Bounds from closed walks for the Hubbard model on the body-centred cubic lattice at n = 1

Spin-½ electrons move on an infinite three-dimensional lattice. The bond vectors, in the lattice basis, are (1,0,0), (0,1,0), (0,0,1), (1,1,1). Each site has eight bonds.

  H = −Σ_bonds t T_ij + Σ_sites U d_i,

with T_ij = Σ_σ (c†_iσ c_jσ + h.c.), n_i = n_i↑ + n_i↓ and d_i = n_i↑ n_i↓. Here t = 1 and U = 3. There is n = 1 electron per site, and e is the ground-state energy per site. What do closed walks prove about e and ⟨d⟩?

Bounds are rounded outwards (lower ones down, upper ones up). Gaps come from the printed bounds.

The Langer–Mattis bound. The lattice is bipartite, so averaging over particle–hole conjugation makes every ⟨n_iσ⟩ = ½. Then b_iσ = (2n_i,−σ − 1)c_iσ has {b, b†} = 1 and ⟨{c, b†}⟩ = 0, so c and b obey Pauli's principle as two orbitals would. Since d = (c†b + b†c)/4 + n_σ/2, H is quadratic in them apart from U/4 per site, and a level ε of the hopping matrix gives the block [[ε, 0.375], [0.375, 0]] for each spin. Filling the negative levels gives
  e ≥ 0.75 − avg √(ε² + 0.5625),
where avg is the mean over that matrix's spectrum. The Fermi sea in a staggered magnetic field ±Δ has ⟨d_i⟩ = ¼ − m_i², m_i being its staggered shift of ⟨n_i↑⟩. With |U|m² ≥ 2Δm − Δ²/|U|,
  e ≤ 0.75 + Δ²/3 − avg √(ε² + Δ²).

The band is ε = −2 cos k₁ − 2 cos k₂ − 2 cos k₃ − 2 cos(k₁ + k₂ + k₃). Let w count the walks of j steps to each site. Then Σw², averaged over the start, is M_2j = avg ε^2j.
  From the origin, by j:
    1: 1 on (−1,−1,−1), (−1,0,0), (0,−1,0), (0,0,−1), (0,0,1), (0,1,0), (1,0,0), (1,1,1). Σw² = 8.
    2: 8 on (0,0,0); 4 on 6 sites; 2 on 12 sites; 1 on 8 sites. Σw² = 216.
    3: 27 on 8 sites; 9 on 24 sites; 3 on 24 sites; 1 on 8 sites. Σw² = 8000.
    4: 216 on (0,0,0); 144 on 6 sites; 96 on 12 sites; 64 on 8 sites; 36 on 6 sites; 24 on 24 sites; 16 on 24 sites; 6 on 12 sites; 4 on 24 sites; 1 on 8 sites. Σw² = 343000.
    5: 1000 on 8 sites; 500 on 24 sites; 250 on 24 sites; 125 on 8 sites; 100 on 24 sites; 50 on 48 sites; 25 on 24 sites; 10 on 24 sites; 5 on 24 sites; 1 on 8 sites. Σw² = 16003008.
    6: 8000 on (0,0,0); 6000 on 6 sites; 4500 on 12 sites; 3375 on 8 sites; 2400 on 6 sites; 1800 on 24 sites; 1350 on 24 sites; 720 on 12 sites; 540 on 24 sites; 400 on 6 sites; 300 on 24 sites; 225 on 24 sites; 216 on 8 sites; 120 on 24 sites; 90 on 48 sites; 36 on 24 sites; 20 on 12 sites; 15 on 24 sites; 6 on 24 sites; 1 on 8 sites. Σw² = 788889024.
So M_2 = 8, M_4 = 216, M_6 = 8000, M_8 = 343000, M_10 = 16003008 and M_12 = 788889024.

In x = ε², the square root has negative even derivatives and positive odd ones. So Gauss's quadrature overestimates its mean, and Radau's, with an extra node at x = 0, underestimates it.
  One Gauss node, at M_2: e ≥ 0.75 − √(8 + 0.5625) ≥ −2.1762.
  One Radau node, at M_4/M_2 = 27 with weight M_2²/M_4 = 8/27, and Δ = 1.2: 0.75 + 0.48 − (19/27) × 1.2 − (8/27)√(27 + 1.44) gives e ≤ −1.1945.
More nodes are zeros of the orthogonal polynomials P_(j+1) = εP_j − a_j P_(j−1), with a_j = 8, 19, 271/19, 89161/5149, ≈15.008, ≈16.834. Numbers marked ≈ are rounded from exact fractions, which the later steps use. An equation with ≈ has rounded coefficients, and the nodes solve the exact one. Each sum is of weight × square root, and its bound is certified from unrounded values.
  Gauss, to M_6: 19x² − 784x + 2168 = 0 at 2.98061 and 38.28255; 0.85782 × 1.88232 + 0.14218 × 6.23258 ≈ 2.50084, so e ≥ −1.7509.
  Radau, to M_8, Δ = 1.01: 271x² − 15875x + 157625 = 0 at 12.66912 and 45.91021; 0.56565 × 1.01000 + 0.35922 × 3.69989 + 0.07513 × 6.85057 ≈ 2.41506, so e ≤ −1.3250.
  Gauss, to M_10: x³ − 73.588x² + 1200.9x − 1712.5 ≈ 0 at 1.57469, 21.55197 and 50.46094; 0.74485 × 1.46191 + 0.20921 × 4.70260 + 0.04594 × 7.14307 ≈ 2.40089, so e ≥ −1.6509.
  Radau, to M_12, Δ = 0.94: x³ − 90.422x² + 2187.1x − 11504 ≈ 0 at 7.26891, 29.49501 and 53.65806; 0.48145 × 0.94000 + 0.36027 × 2.85526 + 0.12878 × 5.51168 + 0.02950 × 7.38523 ≈ 2.40889, so e ≤ −1.3643.
Walks of 16 steps give −1.6144 ≤ e ≤ −1.3801, and of 24 steps give −1.5908 ≤ e ≤ −1.3909, and of 32 steps give −1.5847 ≤ e ≤ −1.3938, in 0.2 s. By Radau's rule the lower formula is at most −1.5800.

Anderson's bound instead spreads one cell of H − μN over equivalent terms of an operator h on the sites 000 001 011 101 111 112, numbered from 1, and takes its lowest level over all particle numbers. Sites are named by position, so 100 is the site at (1,0,0). The best weights, at μ = 1.5, round to
  h = −4(T_12 + T_15 + T_23 + T_24 + T_26 + T_35 + T_45 + T_56)/8 + 3(d_2 + d_5)/2 − 1.5(n_2 + n_5)/2.
With 0, 1, 2, … electrons the lowest levels are about 0.00, −1.84, −3.48, −3.838, −3.838, −3.838, −3.838, −3.838, −3.838, −3.838, −3.48, −1.84, 0.00. The proved minimum gives e ≥ −3.8378 + 1.5 = −2.3378.
Below, U varies, and the best bounds' gap is relative to |upper bound|.
U | Langer–Mattis | cluster | upper bound | gap
0.75 | −1.9341 | −2.6928 | −1.8452 | 4.8%
1.5 | −1.7965 | −2.5662 | −1.6835 | 6.7%
3 | −1.5847 | −2.3378 | −1.3938 | 14%
6 | −1.2900 | −1.9617 | −0.9908 | 30%
12 | −0.9308 | −1.4389 | −0.5995 | 55%
The cluster is better in no row. At large U the two formulas tend to −16/|U| and −8/|U|.

Thus, at U = 3, −1.5847 ≤ e ≤ −1.3938. The lower bound comes from walks of 32 steps, by a separate certificate that is not shown. Since e is concave in U with slope ⟨d⟩, the chord to U = 12 gives ⟨d⟩ ≥ (−0.9308 + 1.3938)/9 ≥ 0.051, and that to U = 0 gives ⟨d⟩ ≤ (−1.3938 + 2.1035)/3 ≤ 0.237. The bound −2.1035 at U = 0 is from the same Gauss rule. Uncertified, the 32-step lower bound's slope is 0.122.